Two-mode Dicke model of 20 + 5 qubits

Qubits with Pauli matrices X, Y, Z form groups of N = 20 and 5, and Σₛ sums over group s. They couple to two untruncated modes through q = a + a†, q′ = b + b† and yₛ = ΣₛXᵢ/√Nₛ. In units of a's quantum,
H = a†a + b†b + 0.5Σ₁Zᵢ + 0.75Σ₂Zᵢ + 0.25qy₁ + 0.3qy₂ − 0.4q′y₁ + 0.2q′y₂.
Enclose the ground energy E over all spin sectors, and ⟨q²⟩.

Bounds and percentage ranges are rounded outwards (lower ends down, upper ends up), and product states' energies are rounded up. Gaps and percentage errors come from the printed numbers.

With |A|² = A†A, a†a = |a − a†|²/4 + q²/4 − 1/2, so the commuting coordinates x = (q, q′, y₁, y₂) have the potential xᵀKx/4, with K = [1, 0, 0.5, 0.6; 0, 1, −0.8, 0.4; 0.5, −0.8, 0, 0; 0.6, 0.4, 0, 0]. The qubits' splittings are Δ = 1, 1.5. If each group were an oscillator (Holstein–Primakoff), the squared frequencies would be the eigenvalues of diag(1, 1, 1, 1.5)(K + diag(0, 0, 1, 1.5)), so z⁴ − 5.25z³ + 8.08z² − 3.2975z + 0.1611 = 0 and z ≈ 0.0564, 0.543, 1.94, 2.71. The unrounded roots estimate E as (Σ√z − 4.5)/2 − 13.75 ≈ −13.9931. A product state with ⟨X⟩ = 0, 0, and each mode in its best Gaussian state, gives E ≤ −13.7500. Ritz's method on 18240 permutation-symmetric states about it gives E ≤ −13.9779, a gain of C ≈ 0.228.

From below, subtract |A|²/4 for one operator A on each mode and each qubit, as if the ground state were a Gaussian in x.
For a: A = (a − a†) + 0.906q + 0.042q′ + 0.301y₁ + 0.251y₂. Its commutator leaves (0.906 − 1)/2 = −0.047.
For b: A = (b − b†) + 0.042q + 0.858q′ − 0.485y₁ + 0.169y₂. Its commutator leaves (0.858 − 1)/2 = −0.071.
For a qubit of group 1: A = −icY + 1.022(X − y₁/√20) + (0.29q − 0.468q′ + 0.845y₁ + 0.002y₂)/√20. Its own X has the weight 1.022 + (0.845 − 1.022)/20 = 1.01315, so c = 1/1.01315 ≈ 0.98702 makes the commutator supply 0.5Z. In the sum over the group, Σ(X − y/√N)² = N − y² and its cross terms cancel, so the group costs 20(c² + 1.022²)/4 ≤ 10.0935.
For a qubit of group 2: A = −icY + 1.24(X − y₂/√5) + (0.302q + 0.204q′ + 0.003y₁ + 1.201y₂)/√5. Its own X has the weight 1.24 + (1.201 − 1.24)/5 = 1.2322, so c = 1.5/1.2322 ≈ 1.21733, and the cost is 5(c² + 1.24²)/4 ≤ 3.7744.
Let W's rows be the linear forms in x that end each A. What is left of K is
K + diag(0, 0, 1.022², 1.24²) − WᵀW = [0.002096, 0.000024, 0.001708, 0.002214; 0.000024, 0.001432, −0.001664, 0.000388; 0.001708, −0.001664, 0.004624, 0.001121; 0.002214, 0.000388, 0.001121, 0.003633].
That is positive semidefinite, with the nonzero pivots 0.0021, 0.0014, 0.0013, 0.0011, so E ≥ −0.047 − 0.071 − 10.0935 − 3.7744 = −13.9859.

With more digits, and with parts of W left out:
restriction | lower bound | gap/C | time
no x in the modes' A (adiabatic) | −14.751 | 3.4 | 20 ms
W diagonal | −14.939 | 4.2 | 20 ms
no q or q′ in the qubits' A | −14.201 | 0.98 | 20 ms
no y in the modes' A | −14.162 | 0.81 | 20 ms
no restriction | −13.9831 | 0.023 | 20 ms
The oscillator estimate is too low by 4.3% to 6.7% of C.

Re-optimized squares give H + 0.05q² ≥ −13.9177 and H − 0.05q² ≥ −14.0675. Subtracting E ≤ −13.9779 and dividing shows 1.204 ≤ ⟨q²⟩ ≤ 1.792 in the ground state, where a's vacuum has 1.

With one thing changed, and C taken afresh in each row:
change | product state's ⟨X⟩ | its energy | oscillator estimate | E | gap/C
mode–qubit couplings × 0.25 | 0, 0 | −13.7500000 | −13.7603498 | [−13.7603444, −13.7603414] | 2.9e-4
× 0.5 | 0, 0 | −13.750000 | −13.793378 | [−13.793264, −13.793214] | 0.0012
× 0.75 | 0, 0 | −13.75000 | −13.85748 | [−13.85661, −13.85618] | 0.0040
× 1.5 | 0.867, −0.214 | −16.281 | unstable | [−16.630, −16.473] | 0.82
× 2 | 0.96, −0.754 | −23.435 | unstable | [−23.755, −23.549] | 1.8
each N × 4 | 0, 0 | −55.0000 | −55.2431 | [−55.2402, −55.2381] | 0.0088
each N × 20 | 0, 0 | −275.00000 | −275.24307 | [−275.24247, −275.24193] | 0.0022